Order of two Bloch levels at Γ in a simple cubic lattice with space group P23

A particle in the infinite continuum has H = −∇² + V, with

V = −4 C₁ + 0.4 C₂
C₁ = sin x sin y sin z
C₂ = cos(2x + y) + cos(2x − y) + cyclic

Lengths are in units of a/2π and energies of (2πħ/a)²/2m, for a cube of side a. Reciprocal vectors G = (h, j, l) have integer entries, and |G|² = h² + j² + l².

At Bloch vector k = (0, 0, 0), sector A is even under (x, y, z) → (−x, −y, z) and (−y, z, −x). Sector B is even under (x, −y, −z), and odd under (−x, −y, z). Bound their lowest levels, E_A and E_B, and Δ = E_B − E_A. “+ cyclic” adds the two images, under x → y → z → x, of all the terms before it in its sum.

Bounds are rounded outwards (lower ones down, upper ones up), and each term in a sum's upper bound is rounded up. Percentages, and bounds on Δ for this V, come from the printed numbers.

Term by term V ≥ −(4×1 + 0.4×6) = −6.4, and subdividing the cell proves V ≥ v = −4.22.

Sector A has symmetrized waves of kinetic energy 0, 1, 2, …, of which three are needed.

function | kinetic energy t | mean square
f₁ = 1 | 0 | 1
f₂ = sin x sin y sin z | 3 | 1/8
f₃ = cos(2x + y) + cos(2x − y) + cyclic | 5 | 3

C₁f₁ = f₂
C₂f₁ = f₃
Vf₁ = −4 f₂ + 0.4 f₃

So f₁ has energy θ = 0, and squared couplings (after normalization) w₂ = 4²/8 = 2 and w₃ = 0.4²×3 = 0.48. W = V − v is nonnegative with mean 4.22 in f₁, so Cauchy–Schwarz gives W ≥ |Wf₁⟩⟨Wf₁|/⟨f₁, Wf₁⟩ (Aronszajn). This rank-one term lifts the lowest level of −∇² + v from −4.22 to at least E, for any E between that and the next level, −3.22, at which Σ w/(t + v − E) ≤ 4.22²/(E + 4.22) − 4.22. At E = −3.23 the left side is 2/2.01 + 0.48/4.01 ≤ 0.996 + 0.120 = 1.116 and the right is at least 13.768, so E_A ≥ −3.23. V averages 0 in f₂, so f₁ + u f₂ has energy (−u + 0.375 u²)/(1 + 0.125 u²), and u = 1.1 gives E_A ≤ −0.56.

Sector B starts at t = 1, 2, 2, …, of which seven are needed.

function | t | mean square
g₁ = sin x | 1 | 1/2
g₂ = sin x cos y | 2 | 1/4
g₃ = sin y sin z | 2 | 1/4
g₄ = cos 2x sin y sin z | 6 | 1/8
g₅ = sin x cos 2y cos z | 6 | 1/8
g₆ = sin 2x cos 2z | 8 | 1/4
g₇ = sin 3x cos y | 10 | 1/4

C₁g₁ = (1/2) g₃ − (1/2) g₄
C₂g₁ = −g₂ + 2 g₅ + g₆ + g₇
Vg₁ = −0.4 g₂ − 2 g₃ + 2 g₄ + 0.8 g₅ + 0.4 g₆ + 0.4 g₇

Here θ = 1, and w₂ = 0.4²/2 = 0.08, w₃ = 2²/2 = 2, w₄ = 2²/4 = 1, w₅ = 0.8²/4 = 0.16, w₆ = 0.4²/2 = 0.08 and w₇ = 0.4²/2 = 0.08. Now W has mean 4.22, and E = −2.36 lies between −3.22 and −2.22. The sum is 2.08/0.14 + 1.16/4.14 + 0.08/6.14 + 0.08/8.14 ≤ 14.858 + 0.281 + 0.014 + 0.010 = 15.163, against 4.22²/0.86 − 4.22 ≥ 16.487, so E_B ≥ −2.36. V averages 0 in g₃, so g₁ + u g₃ has energy (1 − 2 u + u²)/(1 + 0.5 u²), and u = 1 gives E_B ≤ 0.00.

So far −1.8 ≤ Δ ≤ 3.23, which leaves the order open. Now let P project on a sector's n functions of least kinetic energy, listed above or not. Ritz's upper bound ignores the rest. Schur's lower bound keeps the couplings to them, but lowers V to −4.22 among them. Aronszajn's lowers W = V + 4.22 ≥ 0 to WP(PWP)⁻¹PW, and also bounds the second level, which Temple's inequality needs.

sector | n | Ritz (upper) | Schur | Aronszajn | Temple | (upper − best lower)/splitting | time
A | 1 | 0.00 | −3.23 | −3.23 | no bound | 846% | 5 ms
A | 3 | 0.00 | −2.21 | −1.86 | no bound | 487% | 5 ms
A | 8 | −0.723 | −0.828 | −0.808 | −1.157 | 22% | 5 ms
A | 18 | −0.767 | −0.781 | −0.780 | −0.853 | 3.4% | 6 ms
A | 42 | −0.776615 | −0.776679 | −0.776677 | −0.777615 | 0.016% | 10 ms
A | 93 | −0.77667010 | −0.77667021 | −0.77667021 | −0.77667286 | 2.9×10⁻⁵% | 23 ms
B | 1 | 1.00 | −2.81 | −2.36 | no bound | 880% | 3 ms
B | 4 | −0.02 | −1.30 | −1.24 | no bound | 319% | 4 ms
B | 13 | −0.17 | −0.68 | −0.57 | −1.13 | 105% | 4 ms
B | 29 | −0.373 | −0.407 | −0.403 | −0.509 | 7.9% | 7 ms
B | 74 | −0.3938 | −0.3950 | −0.3949 | −0.4032 | 0.29% | 17 ms
B | 170 | −0.3947434 | −0.3947483 | −0.3947482 | −0.3948221 | 0.0013% | 64 ms

Hence 0.38192190 ≤ Δ ≤ 0.38192681, and A is lower. Among all the levels at this k (uncertified), E_A is band 1 and E_B is shared by bands 2 to 4.

First-order perturbation theory gives Δ = 1. Second order gives 0 − 2/3 − 0.48/5 ≈ −0.7627 for A, which is provably too high, by about 3.7% of |Δ|. For B it gives 1 − 2.08/1 − 1.16/5 − 0.08/7 − 0.08/9 ≈ −1.3323, which is provably too low, by about 245% of |Δ|.

By Hellmann–Feynman, ⟨C⟩ is a level's slope in that term's amplitude. Every term has mean 0 in f₁ and g₁. The means in the converged states are uncertified, and the last column is proved.

term | mean in state A | in state B | Δ without the term
C₁ | 0.35 | 0.49 | [0.966, 0.967]
C₂ | −0.36 | −0.34 | [0.378, 0.379]